Ground-state bootstrap of a Fermi–Pasta–Ulam–Tsingou chain with fixed ends

On the whole of ℝ³, with ħ = 1, H = ½(p_x² + p_y² + p_z²) + V and
  V = 0.5[x³ + (y − x)³ + (z − y)³ − z³] + 0.5[x⁴ + (y − x)⁴ + (z − y)⁴ + z⁴].
Bound the ground energy E₀ on both sides.

Bounds, including derived ones, are rounded outwards (lower ones down, upper ones up). Widths, growth factors and percentages come from the printed numbers, and keep two significant digits.

Expanded, V = x⁴ − 2x³y + 3x²y² − 2xy³ + y⁴ − 2y³z + 3y²z² − 2yz³ + z⁴ + 1.5x²y − 1.5xy² + 1.5y²z − 1.5yz². The ground state is invariant under (x, y, z) → (−z, −y, −x). The partial derivatives of V are
  V_x = 4x³ − 6x²y + 6xy² − 2y³ + 3xy − 1.5y²
  V_y = −2x³ + 6x²y − 6xy² + 4y³ − 6y²z + 6yz² − 2z³ + 1.5x² − 3xy + 3yz − 1.5z²
  V_z = −2y³ + 6y²z − 6yz² + 4z³ + 1.5y² − 3yz
Stationarity, ⟨[H, O]⟩ = 0, gives
  O = xp_x: ⟨p_x²⟩ = 4⟨x⁴⟩ − 6⟨x³y⟩ + 6⟨x²y²⟩ − 2⟨xy³⟩ + 3⟨x²y⟩ − 1.5⟨xy²⟩
  O = yp_y: ⟨p_y²⟩ = −2⟨x³y⟩ + 6⟨x²y²⟩ − 6⟨xy³⟩ + 4⟨y⁴⟩ − 6⟨y³z⟩ + 6⟨y²z²⟩ − 2⟨yz³⟩ + 1.5⟨x²y⟩ − 3⟨xy²⟩ + 3⟨y²z⟩ − 1.5⟨yz²⟩
  O = p_x: 4⟨x³⟩ − 6⟨x²y⟩ + 6⟨xy²⟩ − 2⟨y³⟩ + 3⟨xy⟩ − 1.5⟨y²⟩ = 0
  O = xp_y − yp_x: −2⟨x⁴⟩ + 2⟨x³y⟩ − 2⟨xy³⟩ − 6⟨xy²z⟩ + 6⟨xyz²⟩ − 2⟨xz³⟩ + 2⟨y⁴⟩ + 1.5⟨x³⟩ − 3⟨x²y⟩ − 3⟨xy²⟩ + 3⟨xyz⟩ − 1.5⟨xz²⟩ + 1.5⟨y³⟩ = 0
  O = yp_z − zp_y: 2⟨x³z⟩ − 6⟨x²yz⟩ + 6⟨xy²z⟩ − 2⟨y⁴⟩ + 2⟨y³z⟩ − 2⟨yz³⟩ + 2⟨z⁴⟩ − 1.5⟨x²z⟩ + 3⟨xyz⟩ + 1.5⟨y³⟩ − 3⟨y²z⟩ − 3⟨yz²⟩ + 1.5⟨z³⟩ = 0
So E₀ = ⟨ε⟩, with ε = 3x⁴ − 6x³y + 9x²y² − 6xy³ + 3y⁴ − 6y³z + 9y²z² − 6yz³ + 3z⁴ + 3.75x²y − 3.75xy² + 3.75y²z − 3.75yz².

Every state has ⟨O†O⟩ ≥ 0, and the ground state also has ⟨O†[H, O]⟩ ≥ 0, as O cannot lower its energy. For O = ∂_x + W, with a polynomial W, these are ⟨P⟩ ≥ 0 and ⟨N⟩ ≥ 0, where
  P = xV_x + W² − W_x, N = ½V_xx − 2WV_x + 0.5|∇W|², and likewise in the other variables.

From below:
  O = ∂_x − 0.1 + 1.3x − 0.4y − 0.1z + 0.3x² + 0.4xy + 0.1xz − 0.2y² − 0.1z²: P₁ = 4.09x⁴ − 5.76x³y + 0.06x³z + 6.04x²y² + 0.08x²yz − 0.05x²z² − 2.16xy³ − 0.04xy²z − 0.08xyz² − 0.02xz³ + 0.04y⁴ + 0.04y²z² + 0.01z⁴ + 0.78x³ + 3.8x²y + 0.2x²z − 2.34xy² − 0.16xyz − 0.28xz² + 0.16y³ + 0.04y²z + 0.08yz² + 0.02z³ + 1.63x² − 1.12xy − 0.28xz + 0.2y² + 0.08yz + 0.03z² − 0.86x − 0.32y − 0.08z − 1.29
  O = ∂_y − 0.5x + 1.4y − 0.5z + 0.5x² − 0.6xy + 0.6yz − 0.5z²: P₂ = 0.25x⁴ − 2.6x³y + 6.36x²y² + 0.6x²yz − 0.5x²z² − 6xy³ − 0.72xy²z + 0.6xyz² + 4y⁴ − 6y³z + 6.36y²z² − 2.6yz³ + 0.25z⁴ − 0.5x³ + 3.5x²y − 0.5x²z − 4.68xy² + 0.5xz² + 4.68y²z − 3.5yz² + 0.5z³ + 0.25x² − 1.4xy + 0.5xz + 1.96y² − 1.4yz + 0.25z² + 0.6x − 0.6z − 1.4
  O = ∂_z + 0.1 − 0.1x − 0.4y + 1.3z + 0.1x² − 0.1xz + 0.2y² − 0.4yz − 0.3z²: P₃ = 0.01x⁴ − 0.02x³z + 0.04x²y² − 0.08x²yz − 0.05x²z² − 0.04xy²z + 0.08xyz² + 0.06xz³ + 0.04y⁴ − 2.16y³z + 6.04y²z² − 5.76yz³ + 4.09z⁴ − 0.02x³ − 0.08x²y + 0.28x²z − 0.04xy² + 0.16xyz − 0.2xz² − 0.16y³ + 2.34y²z − 3.8yz² − 0.78z³ + 0.03x² + 0.08xy − 0.28xz + 0.2y² − 1.12yz + 1.63z² + 0.08x + 0.32y + 0.86z − 1.29
  ε − 0.5P₁ − 0.5P₂ − 0.5P₃ = 0.825x⁴ − 1.82x³y − 0.02x³z + 2.78x²y² − 0.3x²yz + 0.3x²z² − 1.92xy³ + 0.4xy²z − 0.3xyz² − 0.02xz³ + 0.96y⁴ − 1.92y³z + 2.78y²z² − 1.82yz³ + 0.825z⁴ − 0.13x³ + 0.14x²y + 0.01x²z − 0.22xy² − 0.01xz² + 0.22y²z − 0.14yz² + 0.13z³ − 0.955x² + 1.22xy + 0.03xz − 1.18y² + 1.22yz − 0.955z² + 0.09x − 0.09z + 1.99
This is 1.45 plus a sum of squares, whose exact Gram matrix has size 9.
Hence E₀ ≥ 1.45.

From above:
  O = ∂_x + 3.1x − 0.1y − 0.1z: N₄ = −24.8x⁴ + 38x³y + 0.8x³z − 38.4x²y² − 1.2x²yz + 13.6xy³ + 1.2xy²z − 0.4y⁴ − 0.4y³z − 18.6x²y + 9.9xy² + 0.6xyz − 0.3y³ − 0.3y²z + 6x² − 6xy + 3y² + 1.5y + 4.815
  O = ∂_y − 0.1x + 3.3y − 0.1z: N₅ = −0.4x⁴ + 14.4x³y − 0.4x³z − 40.8x²y² + 1.2x²yz + 40.4xy³ − 2.4xy²z + 1.2xyz² − 0.4xz³ − 26.4y⁴ + 40.4y³z − 40.8y²z² + 14.4yz³ − 0.4z⁴ + 0.3x³ − 10.5x²y + 0.3x²z + 19.8xy² − 0.3xz² − 19.8y²z + 10.5yz² − 0.3z³ + 3x² − 6xy + 6y² − 6yz + 3z² − 1.5x + 1.5z + 5.455
  O = ∂_z − 0.1x − 0.1y + 3.1z: N₆ = −0.4xy³ + 1.2xy²z − 1.2xyz² + 0.8xz³ − 0.4y⁴ + 13.6y³z − 38.4y²z² + 38yz³ − 24.8z⁴ + 0.3xy² − 0.6xyz + 0.3y³ − 9.9y²z + 18.6yz² + 3y² − 6yz + 6z² − 1.5y + 4.815
  −ε − 0.16N₄ − 0.15N₅ − 0.16N₆ − 0.04V_x + 0.04V_z = 1.028x⁴ − 2.24x³y − 0.068x³z + 3.264x²y² + 0.012x²yz − 2.172xy³ − 0.024xy²z + 0.012xyz² − 0.068xz³ + 1.088y⁴ − 2.172y³z + 3.264y²z² − 2.24yz³ + 1.028z⁴ − 0.205x³ + 1.041x²y − 0.045x²z − 1.092xy² + 0.045xz² + 1.092y²z − 1.041yz² + 0.205z³ − 1.41x² + 1.74xy − 1.74y² + 1.74yz − 1.41z² + 0.225x − 0.225z − 2.35905
This is −3.63 plus a sum of squares, whose exact Gram matrix has size 10.
Hence E₀ ≤ 3.63.

Give weight 1 to x, y and z and weight 2 to each momentum. Both conditions, for all O up to a total weight, and stationarity, for products of two such O, form a semidefinite program in the moments. Its least and greatest ⟨H⟩ bound E₀, and its duals are checked exactly. The width between the bounds is relative to the zero-point energy, E₀ − min V ≈ 2.17.

constraints | free moments | lower | upper | width | seconds
⟨V⟩ with position moments only | 18 | −0.0296 | none | — | 0.02
weight 2, without ⟨O†[H, O]⟩ ≥ 0 | 16 | 1.52 | none | — | 0.04
weight 2 (13 operators) | 24 | 1.52 | 3.23 | 0.79 | 0.06
weight 3 (32 operators) | 68 | 2.1292 | 2.209 | 0.037 | 0.4
weight 4 (71 operators) | 135 | 2.138045 | 2.1394 | 6.2×10⁻⁴ | 4
weight 5 (140 operators) | 274 | 2.13812107 | 2.1381244 | 1.5×10⁻⁶ | 49

Trial states give E₀ ≤ 2.37 (Hartree product) and E₀ ≤ 2.13812134 (24 oscillator states a variable). The bootstrap's upper bound passes the first at weight 3.

With constraints left out at weight 3, each bound's distance from the opposite end of the best interval, [2.13812107, 2.13812134], grows by the factor in brackets:

restriction | lower | upper
no O above weight 2 mixes three variables | 2.1288 (×1.0) | 2.210 (×1.0)
⟨O†O⟩ only without momenta | 0.45 (×190) | 2.90 (×11)
⟨O†[H, O]⟩ ≥ 0 only to weight 2, stationarity kept | 1.52 (×69) | 3.23 (×15)
⟨O†O⟩ only to weight 2 | 1.52 (×69) | 3.20 (×15)
no O of weight 3 acts on y | 1.85 (×32) | 2.79 (×9.2)

The same constraints bound other means. The further columns are uncertified.

mean of | certified at weight 3 | a loose optimum at weight 2, without ⟨O†[H, O]⟩ ≥ 0 | Hartree product state
x | [0.024, 0.051] | 0.039 | 0.083
x² | [0.298, 0.320] | 0.42 | 0.25
y² | [0.322, 0.355] | 0.46 | 0.22
xy | [0.102, 0.123] | 0.15 | 0 within 10⁻⁴
xz | [0.038, 0.059] | 0.069 | −0.0068
x⁴ | [0.259, 0.286] | 0.18 | 0.18
p_x² | [0.950, 0.989] | 0.68 | 1.02

O = 0.82x + y + 0.82z − 0.1x² − 0.03xy + 0.03yz + 0.1z² − 0.06x³ − 0.06z³ has zero mean, ⟨O[H, O]⟩ ≤ 1.0958 and ⟨O²⟩ ≥ 1.0548, so E₁ − E₀ ≤ 1.039 (diagonalization gives 0.986). The variance of x is at least 0.295, so the dipole sum rule makes its polarizability at least 4 × 0.295² ≥ 0.348. A Gaussian with variances 0.24, 0.22 and 0.24, centred at (0.08, 0, −0.08), gives E₀ ≤ 2.392, above the best upper bound by 12% of the zero-point energy.